Using the spin of an open shell in a 2-RDM bound: 5 electrons in 6 orbitals of NC···Cl···H with Cl 2.47 Å from C and 1.56 Å from H

The reacting complex NC···Cl···H, with Cl 2.47 Å from C and 1.56 Å from H, in a straight line. It lies along z. We keep 5 electrons in 6 localized ROHF/cc-pVDZ orbitals of the doublet, and freeze the other 26. Filled in the mean field: 1 = σ(Cl–H), 2 = py(Cl). Half filled: 3 = sp(C). Empty: 4 = σ*(Cl–H), 5 = outer dyz(Cl), 6 = outer σ(Cl–H). Outer orbitals lie beyond the valence shells.

H = Σ h_pq E_pq + ½ Σ (pq|rs)(E_pq E_rs − δ_qr E_ps), where E_pq = a_p†a_q + b_p†b_q, and a and b annihilate up and down electrons. Our bounds are for this finite model, defined by these rounded integrals, with h_pq = h_qp, (pq|rs) = (qp|rs) = (rs|pq) and all others zero. Repulsion integrals under 10 were replaced by their mean field. All energies are in millihartree.
h11 = −2249, h22 = −2068, h33 = −1519, h44 = −1660, h55 = −1179, h66 = −1166, h13 = −15, h14 = −222, h16 = −140, h25 = −4, h34 = 49, h36 = −75, h46 = 37
(11|11) = 549, (11|22) = 414, (11|33) = 218, (11|44) = 506, (11|55) = 456, (11|66) = 456, (22|22) = 525, (22|33) = 245, (22|44) = 377, (22|55) = 503, (22|66) = 499, (33|33) = 620, (33|44) = 216, (33|55) = 258, (33|66) = 251, (44|44) = 531, (44|55) = 415, (44|66) = 413, (55|55) = 540, (55|66) = 494, (66|66) = 514
(12|12) = 25, (13|13) = 22, (14|14) = 136, (15|15) = 60, (16|16) = 56, (24|24) = 16, (25|25) = 85, (26|26) = 91, (34|34) = 21, (45|45) = 31, (46|46) = 31, (56|56) = 16
(11|13) = 51, (11|16) = 87, (11|25) = 48, (11|34) = −35, (11|36) = 25, (11|46) = 22, (22|13) = 15, (22|14) = 100, (22|16) = 16, (22|25) = −27, (22|36) = 27, (22|46) = −23, (33|13) = −67, (33|14) = 31, (33|25) = −38, (33|34) = 68, (33|36) = −30, (33|46) = −35, (44|13) = 52, (44|14) = −51, (44|16) = 53, (44|25) = 28, (44|34) = −44, (44|36) = 17, (44|46) = 20, (55|13) = 23, (55|14) = 89, (55|16) = 27, (55|25) = −33, (55|36) = 24, (55|46) = −21, (66|13) = 23, (66|14) = 83, (66|16) = 36, (66|25) = −14, (66|36) = 28, (66|46) = −15
(12|15) = 28, (12|24) = 18, (12|26) = −21, (12|45) = 10, (13|14) = −20, (13|16) = 15, (13|25) = 13, (13|34) = −19, (13|46) = 10, (14|25) = −18, (14|34) = 29, (14|46) = −12, (15|24) = 13, (15|26) = −39, (15|45) = 29, (16|25) = 27, (16|46) = 24, (23|26) = 14, (24|26) = −16, (25|34) = −14, (25|46) = 22, (26|45) = −29, (34|46) = −10

How cheaply can we narrow the window on the energy E of the lowest doublet, and how much comes from its spin alone? The variational 2-RDM (two-electron reduced density matrix) lower bound, or bootstrap, is a semidefinite program. Its unknowns are the one- and two-body moments (expectation values), and it minimizes ⟨H⟩ under conditions that the true state meets. The moments that it finds, the minimizer, need not be those of any state. They can be taken real, and averaged over spin rotations and the changes of orbitals' signs that leave H unchanged. For an open shell, averaging over rotations makes the program smaller but the bound weaker. We start with the sum rules ⟨N⟩ = 5, ⟨E_pq N⟩ = 5⟨E_pq⟩ and ⟨S²⟩ = ¾, and with ⟨O†O⟩ ≥ 0 for every O that removes two electrons (the P condition), adds two (Q) or moves one (G). Our plan from the start is to take the state with Sz = S in place of the average over rotations. In the first step we compare that with some cheap conditions, and then we set a target for the gap. At each later step we try further conditions, going on to larger ones, up to a limit, if none gains much. We shortlist them by their results, and from that list keep the cheapest that meets the target, or else the cheapest that gains at least two thirds as much as the best.

For orbital 1, say, α1 = a1†a1, β1 = b1†b1, α1′ = 1 − α1, n1 = E11, m1 = 2 − n1, S1 is its spin, and z1, s1 and d1 project on zero, single and double occupation. A configuration lists the number of electrons in each orbital. The upper bound comes from a trial state, here the lowest doublet eigenvector, at −6608.499. Its main configurations, with their weights rounded down, are 221000 96.7%, 021200 1.7%, 121100 0.43%, 111011 0.20%, 201002 0.19%, 201020 0.16%. Numbers are computed in floating point unless they are called proved. Proved bounds are rounded outwards. Unproved energies and gains can be off by 1 in their last digit, as we round them so that they add up. Working uses the printed numbers, an expectation value given without working uses the unrounded moments, and a 0 may be a small number rounded.

Step 1. P, Q and G give −6613.225, which leaves a gap of 4.726. We show a few of the moments, rounded, in units of 10⁻⁴. We mostly pick ones that differ a lot from the trial state's, or that a test below depends on.
moment | meaning | trial state | minimizer
d6 | outer σ(Cl–H) doubly occupied | 24 | 43
m2 | holes in py(Cl) | 121 | 194
z1 | σ(Cl–H) empty | 190 | 219
S1·S2 | spin correlation of σ(Cl–H) and py(Cl) | 7 | 26
S3·S6 | spin correlation of sp(C) and outer σ(Cl–H) | −1 | −27
E41 | an electron from σ(Cl–H) to σ*(Cl–H) | −147 | −126
E51² | a pair from σ(Cl–H) to outer dyz(Cl) | −398 | −714
Against the trial state, the minimizer changes the terms of H that move no electrons by +6.42. Among the others, it saves most on moving an electron from σ(Cl–H) to σ*(Cl–H) (−2.37), then a pair from σ(Cl–H) to outer dyz(Cl) (−1.90), then a pair from py(Cl) to outer σ(Cl–H) (−1.69).

In this step we search separately for inequalities that involve the total spin, and reserve up to two numbered tests for them, even if other kinds of test promise more. To find the other numbered tests, we scan thousands of simple inequalities and equations at the minimizer, and pick a few that it breaks, favouring short ones with a large estimated gain. For contrast, we sometimes add one that it meets.

(1) While outer σ(Cl–H) holds one electron, the other orbitals have spin 0 or 1, to make ½ in all. Then S6·S = ½(S² + S6² − (S − S6)²) is ¾ or −¼. So S6·S ≥ −¼ s6.
⟨S6·S⟩ = ⟨¾ s6 + S1·S6 + S2·S6 + S3·S6 + S4·S6 + S5·S6⟩ = ¾(11) + (−7) + (−13) + (−27) + 0 + 3 ≈ −36
⟨¼ s6 + S6·S⟩ = ¼(11) + (−36) ≈ −33, which is impossible. The trial state gives 7.9.

(2) The spin of py(Cl) can couple to σ(Cl–H) only while that holds one electron, and S1·S2 is −¾ in a singlet and ¼ in a triplet. So S1·S2 ≤ ¼ s1.
⟨¼ s1 − S1·S2⟩ = ¼(57) − 26 = −11.75, which is impossible. The trial state gives 15. Mixing in 11.75/26.75 ≈ 44% of the trial state would repair it, so alone it can close at most that much of the gap.

(3) X = α3 + α6 − β6 takes integer values, so X(X − 1) ≥ 0.
⟨½X(X − 1)⟩ = ⟨β6 + α3α6 − α3β6 − α6β6⟩ = 48 + 15 − 34 − 43 = −14, which is impossible. The trial state gives 13.1. So alone it can close at most 14/27.1 ≈ 52% of the gap.

Erdahl's T1 condition is ⟨O†O + OO†⟩ ≥ 0 for any sum O of products of three annihilators. The three-body terms cancel. T2 is like T1, but for products of a creator followed by two annihilators. T2′ extends T2 by letting each of its two squares add its own single annihilators, on any of the same orbitals, to O. Braces limit O to some orbitals. Three sets in braces give the orbitals for each of O's three factors. Doublet or quartet limits O to that spin. We can ask that a few orbitals have a positive reduced density matrix, with only the electron numbers and spins that the other orbitals can complete. Its higher moments are new unknowns, shared with any other condition on those orbitals.
A condition's cost is its number of Lagrange multipliers: one for an equation or inequality, and r(r + 1)/2 for each spin block with r rows, which makes 2034 for P, Q and G. Its least eigenvalue is that of its matrix at the current minimizer, in the moments' units, with a row for each distinct product of operators. Its gain is the rise in the bound when we add it and solve again. A density matrix has a row for each allowed state. Higher moments are chosen to make the least eigenvalue as large as possible, even where kept conditions share them.
Instead of averaging over rotations, we can take the member |ψ⟩ of the multiplet with Sz = S. Its up and down moments are then separate unknowns, the sum rules say that N↑ − 3, N↓ − 2 and S₊ = Σ a_p†b_p annihilate it, and each block has one change in Sz instead of one spin.
To search for good orbitals for a type of condition, we estimate the gains of many choices, solve with up to three of the most promising, and list the best. Other candidates may just take the orbitals of a numbered test. In all we solve with 16 conditions, and list 10.
condition | cost | least eigenvalue | gain
(3) alone | 1 | – | 0.024
(2) alone | 1 | – | 0.072
(1) for every choice of orbitals | 6 | – | 0.066
(3) for every choice of orbitals | 30 | – | 0.049
(2) for every choice of orbitals | 30 | – | 0.073
density matrix of {1,3,4} | 104 | −7.5 | 1.078
quartet T2 on {1,3,4,6} | 300 | −41 | 0.958
T1 on {1,3}{1,3,4}{2,3,4,5} | 328 | −59 | 0.784
T2′ on {1,3,4} | 606 | −96 | 0.975
P, Q and G for Sz = S | 5772 | – | 2.306
Taking Sz = S gains most in this table, but we put a low cap on the others' cost. Adding all of T1 instead would gain 2.544 at a cost of 2695. As planned, we take Sz = S from now on, and the gap falls to 2.420. We set a target of 0.2.

Step 2.
moment | meaning | trial state | minimizer
m1m2 | holes in σ(Cl–H) times holes in py(Cl) | 36 | 117
m2n6 | holes in py(Cl) times electrons in outer σ(Cl–H) | 114 | 144
α2 − β2 | spin density of py(Cl) | 0 | 32
α3 − β3 | spin density of sp(C) | 9916 | 9879
E51E42 | electrons from σ(Cl–H) to outer dyz(Cl) and from py(Cl) to σ*(Cl–H) | −518 | −747

The negative eigenvalues of the whole T1 matrix, over spin orbitals, add up to −368 in those units, with most weight on products of the orbitals 124 (8%), 134 (7%), 145 (7%) and 126 (6%). Those of T2 add up to −1874, led by 2†14 (4%), 1†14 (3%), 1†12 (3%) and 4†14 (3%).

(4) This tests the amplitude for moving two electrons from σ(Cl–H) and σ*(Cl–H) to py(Cl) and outer dyz(Cl) with the T1 operators u = a2a5a6 and v = a1a4a6, writing (u,v) for ⟨u†v + vu†⟩.
(u,u) = ⟨α2α5α6 + α2′α5′α6′⟩ = ⟨α2′ − α2′α5 − α2′α6 + α5α6⟩ = 67 − 39 − 41 + 9 = −4, which is already impossible
(v,v) = ⟨α1α4α6 + α1′α4′α6′⟩ = ⟨α1′ − α1′α4 − α1′α6 + α4α6⟩ = 222 − 209 − 20 + 13 = 6
(u,v) = ⟨a2†a5†a4a1⟩ = −8
For O = 2u + v, (O,O) = 4(−4) + 6 + 4(−8) = −42, which is impossible. The trial state gives 4.2.

(5) In a doublet, the spins of σ(Cl–H) and σ*(Cl–H) are correlated equally along every axis, since 3 S1z S4z − S1·S4 has spin 2, which can't couple ½ to ½.
⟨3 S1z S4z − S1·S4⟩ = ⟨−½ α1′α4 + ½ β1′α4 + ½ α1′β4 + a1†b4†b1a4 − ½ β1′β4⟩ = −½(209) + ½(232) + ½(181) + (−6) − ½(201) = −4.5, which is impossible.

Spin-resolved P, Q and G count only the part of O|ψ⟩ whose spin equals its Sz = M ≥ 0. With O′ = [S₊, O] and O″ = [S₊, O′], its squared norm is ⟨O†O⟩ − ⟨O′†O′⟩/(2M + 2) + ⟨O″†O″⟩/(2(2M + 2)(2M + 3)). The quadrupole sum rules say that all two-body operators of spin 2 have zero expectation in a doublet.
We solve with 16 conditions, and list 11.
condition | cost | least eigenvalue | gain
(4) alone | 1 | – | 0.074
(4) with any coefficients | 3 | −8.6 | 0.075
quadrupole sum rules | 120 | – | 0.135
T1 on {2}{4,5}{5,6} | 122 | −7.1 | 0.087
T2′ on {1,2} | 216 | −9.7 | 0.048
density matrix of {1,2,4} | 218 | – | 0.510
T1 on {1,3,4,6} | 620 | −8.5 | 0.250
T2 on {1,2}†{1,2,4}{1,2,4} | 642 | −19 | 0.169
spin-resolved Q | 786 | −1.2 | 0.012
spin-resolved P | 786 | −3.1 | 0.045
spin-resolved G | 3294 | −15 | 0.181
We keep the density matrix of {1,2,4}, and the gap falls to 1.910.

Step 3. The unit is now 10⁻⁵.
moment | meaning | trial state | minimizer
m2n4 | holes in py(Cl) times electrons in σ*(Cl–H) | 274 | 839
m2n6 | holes in py(Cl) times electrons in outer σ(Cl–H) | 1136 | 1400
α2 − β2 | spin density of py(Cl) | −1 | 207
α3 − β3 | spin density of sp(C) | 99156 | 98870
E62² | a pair from py(Cl) to outer σ(Cl–H) | −9020 | −10071

The negative eigenvalues of T1 add up to −2590, led by 124 (8%), 134 (7%), 126 (7%) and 146 (6%). Those of T2 add up to −14178, led by 2†14 (3%), 4†14 (2%), 4†15 (2%) and 5†25 (2%).

(6) In a doublet, the spins of sp(C) and σ*(Cl–H) are correlated equally along every axis, since S3·S4 − 3 S3z S4z has spin 2, which can't couple ½ to ½.
⟨S3·S4 − 3 S3z S4z⟩ = ⟨−½ α3α4 + ½ β3α4 + ½ α3β4 − a3†b4†b3a4 − ½ β3β4⟩ = −½(2079) + ½(486) + ½(1898) − 179 − ½(48) = −50.5, which is impossible.

(7) The spin of outer σ(Cl–H) can't pair fully with σ(Cl–H) and py(Cl) at once. They have spin j ≤ 1, and its product with a spin ½ is at least −(j + 1)/2. So S6·(S1 + S2) ≥ −s6.
⟨s6 + S1·S6 + S2·S6⟩ = 199 + (−52) + (−134) = 13, so it holds. The trial state gives 62.

(8) This tests the amplitude for moving an electron from σ*(Cl–H) to outer σ(Cl–H) with the T1 operators u = a2a5a6 and v = a2a4a5.
(u,u) = ⟨α2α5α6 + α2′α5′α6′⟩ = ⟨α2′ − α2′α5 − α2′α6 + α5α6⟩ = 673 − 344 − 398 + 99 = 30
(v,v) = ⟨α2α4α5 + α2′α4′α5′⟩ = ⟨α2′ − α2′α4 − α2′α5 + α4α5⟩ = 673 − 231 − 344 + 139 = 237
(u,v) = ⟨a6†a4α2′ − a6†a4α5⟩ = −129 − 5 = −134
For O = 2u + v, (O,O) = 4(30) + 237 + 4(−134) = −179, which is impossible. The trial state gives 72.

We solve with 19 conditions, and list 12.
condition | cost | least eigenvalue | gain
T1 on {2}{5}{4,6} | 48 | −36 | 0.015
T2 on {2,6} | 116 | −12 | 0.002
quadrupole sum rules | 120 | – | 0.126
T2 on {6}†{1,6}{2,5} | 176 | −32 | 0.023
density matrix of {1,3,4} | 218 | – | 0.134
T1 on {1,3,4,6} | 620 | −59 | 0.108
spin-resolved P | 786 | −20 | 0.041
spin-resolved Q | 786 | −11 | 0.010
T1 on {1,2}{4,6}{1,4,5} | 884 | −82 | 0.121
T2 on {4,5,6}†{1,2}{5,6} | 1488 | −44 | 0.134
T1 on {2,5}{1,3,4,6}{1,3,4,6} | 2136 | −161 | 0.517
spin-resolved G | 3294 | −108 | 0.134
We keep T1 on {2,5}{1,3,4,6}{1,3,4,6}, and the gap falls to 1.393.

Step 4.
moment | meaning | trial state | minimizer
m2n4 | holes in py(Cl) times electrons in σ*(Cl–H) | 274 | 671
α2 − β2 | spin density of py(Cl) | −1 | 76
α3 − β3 | spin density of sp(C) | 99156 | 99002
S2·S3 | spin correlation of py(Cl) and sp(C) | 0 | −64
E62² | a pair from py(Cl) to outer σ(Cl–H) | −9020 | −9992
Against the trial state, the minimizer changes the terms of H that move no electrons by +2.13. Among the others, it saves most on moving a pair from py(Cl) to outer σ(Cl–H) (−0.88), then a pair from σ(Cl–H) to outer dyz(Cl) (−0.74), then two electrons from σ(Cl–H) and py(Cl) to σ*(Cl–H) and outer dyz(Cl) (−0.58).

The negative eigenvalues of T1 add up to −925, led by 225 (12%), 134 (10%), 226 (10%) and 114 (7%). Those of T2 add up to −6268, led by 2†14 (4%), 6†26 (4%), 6†16 (3%) and 6†25 (3%).

(9) In a doublet, the spins of sp(C) and outer σ(Cl–H) are correlated equally along every axis, since 3 S3z S6z − S3·S6 has spin 2, which can't couple ½ to ½.
⟨3 S3z S6z − S3·S6⟩ = ⟨½ α3α6 − ½ β3α6 − ½ α3β6 + a3†b6†b3a6 + ½ β3β6⟩ = ½(368) − ½(51) − ½(364) + (−19) + ½(27) = −29, which is impossible.

We solve with 21 conditions, and list 12. From a long list like this one we also drop some at random, but never the best of all.
condition | cost | least eigenvalue | gain
quadrupole sum rules | 120 | – | 0.084
density matrix of {1,3,4} | 218 | – | 0.072
T1 on {1,3}{1,3,6}{1,4,6} | 440 | −34 | 0.060
spin-resolved Q | 786 | −1.4 | 0.003
spin-resolved P | 786 | −7.2 | 0.013
density matrices of {1,3,4}, {2,4,6}, {2,5,6} and {3,5,6} | 872 | – | 0.221
T1 on {1,2,3,5,6} | 2660 | −50 | 0.171
spin-resolved G | 3294 | −44 | 0.057
T1 on {1,2,3,4}{1,2,3,4}{2,3,4,5,6} | 4964 | −62 | 0.279
all of T1 | 8610 | −86 | 0.614
T2′ on {1,2,5,6} | 9912 | −40 | 0.271
T2′ on {1,2,4,5,6}†{1,2,6}{1,2,5,6} | 14270 | −57 | 0.393
We keep all of T1, and the gap falls to 0.779.

Step 5.
moment | meaning | trial state | minimizer
m1m2 | holes in σ(Cl–H) times holes in py(Cl) | 359 | 686
m2n4 | holes in py(Cl) times electrons in σ*(Cl–H) | 274 | 619
α2 − β2 | spin density of py(Cl) | −1 | 75
α3 − β3 | spin density of sp(C) | 99156 | 99015
E51E42 | electrons from σ(Cl–H) to outer dyz(Cl) and from py(Cl) to σ*(Cl–H) | −5184 | −6212

The negative eigenvalues of T2 add up to −2088, led by 6†26 (7%), 5†26 (6%), 5†25 (5%) and 6†25 (5%).

(10) In a doublet, the spins of σ(Cl–H) and outer σ(Cl–H) are correlated equally along every axis, since S1·S6 − 3 S1z S6z has spin 2, which can't couple ½ to ½.
⟨S1·S6 − 3 S1z S6z⟩ = ⟨½ α1′α6 − ½ β1′α6 − ½ α1′β6 − a1†b6†b1a6 + ½ β1′β6⟩ = ½(134) − ½(118) − ½(93) − 53 + ½(159) = −12, which is impossible.

We solve with 11 conditions, and list 9.
condition | cost | least eigenvalue | gain
quadrupole sum rules | 120 | – | 0.049
density matrix of {2,4,6} | 218 | – | 0.045
spin-resolved P | 786 | −5.2 | 0.011
spin-resolved Q | 786 | −0.67 | 0.001
T2′ on {4,5,6} | 1896 | −3.7 | 0.002
spin-resolved G | 3294 | −8.8 | 0.024
T2 on {1,2,5,6} | 8432 | −19 | 0.027
T2′ on {1,2,4,5,6}†{1,2,6}{1,2,5,6} | 14270 | −37 | 0.169
T2 on {1,2,3,4,5,6}†{1,5,6}{1,2,4,5,6} | 35550 | −32 | 0.293
We keep T2 on {1,2,3,4,5,6}†{1,5,6}{1,2,4,5,6}, and the gap falls to 0.486.

Step 6. The unit is now 10⁻⁴.
moment | meaning | trial state | minimizer
m2 | holes in py(Cl) | 121 | 138
m2n4 | holes in py(Cl) times electrons in σ*(Cl–H) | 27 | 49
α2 − β2 | spin density of py(Cl) | 0 | 7
α3 − β3 | spin density of sp(C) | 9916 | 9904
E41² | a pair from σ(Cl–H) to σ*(Cl–H) | −2599 | −2614

The negative eigenvalues of T2 add up to −76, led by 6†26 (6%), 5†25 (4%), 2†14 (4%) and 5†26 (4%).

condition | cost | least eigenvalue | gain
quadrupole sum rules | 120 | – | 0.017
spin-resolved P | 786 | −0.16 | 0.003
spin-resolved Q | 786 | −0.04 | 0.001
spin-resolved G | 3294 | −0.58 | 0.018
T2 on {1,2,4,5,6} | 33350 | −0.90 | 0.032
T2′ on {1,2,4,5,6} | 36960 | −2.4 | 0.142
all of T2 | 102132 | −3.0 | 0.468
We keep all of T2, and the gap falls to 0.018.

That meets the target. All three spin-resolved conditions and the quadrupole sum rules, in place of our additions, would leave 2.071. Leaving out each addition in turn would lose 0.000, 0.000, 0.000, 0.000 and 0.468. So T2 on {1,2,3,4,5,6}†{1,5,6}{1,2,4,5,6}, the costliest that the target can spare, could now be dropped, which would save 35550 and leave a gap of 0.018. For comparison, P, Q and G for Sz = S would leave 0.796 with all of T1 at a cost of 8610, or 0.018 with all of T2′ at a cost of 109632.

For the conditions that we kept, the Lagrange multipliers write H as a constant plus terms with nonnegative expectation values (a sum-of-squares certificate, too long to print). Rounding them and the trial state, checking in exact arithmetic and rounding the result outwards proves −6608.518 ≤ E ≤ −6608.499.
Evaluating the certificate in the trial state shows where the remaining gap is, rounded so as to add up: 0.003 in G and 0.015 in all of T2. The other conditions have under 0.001 each.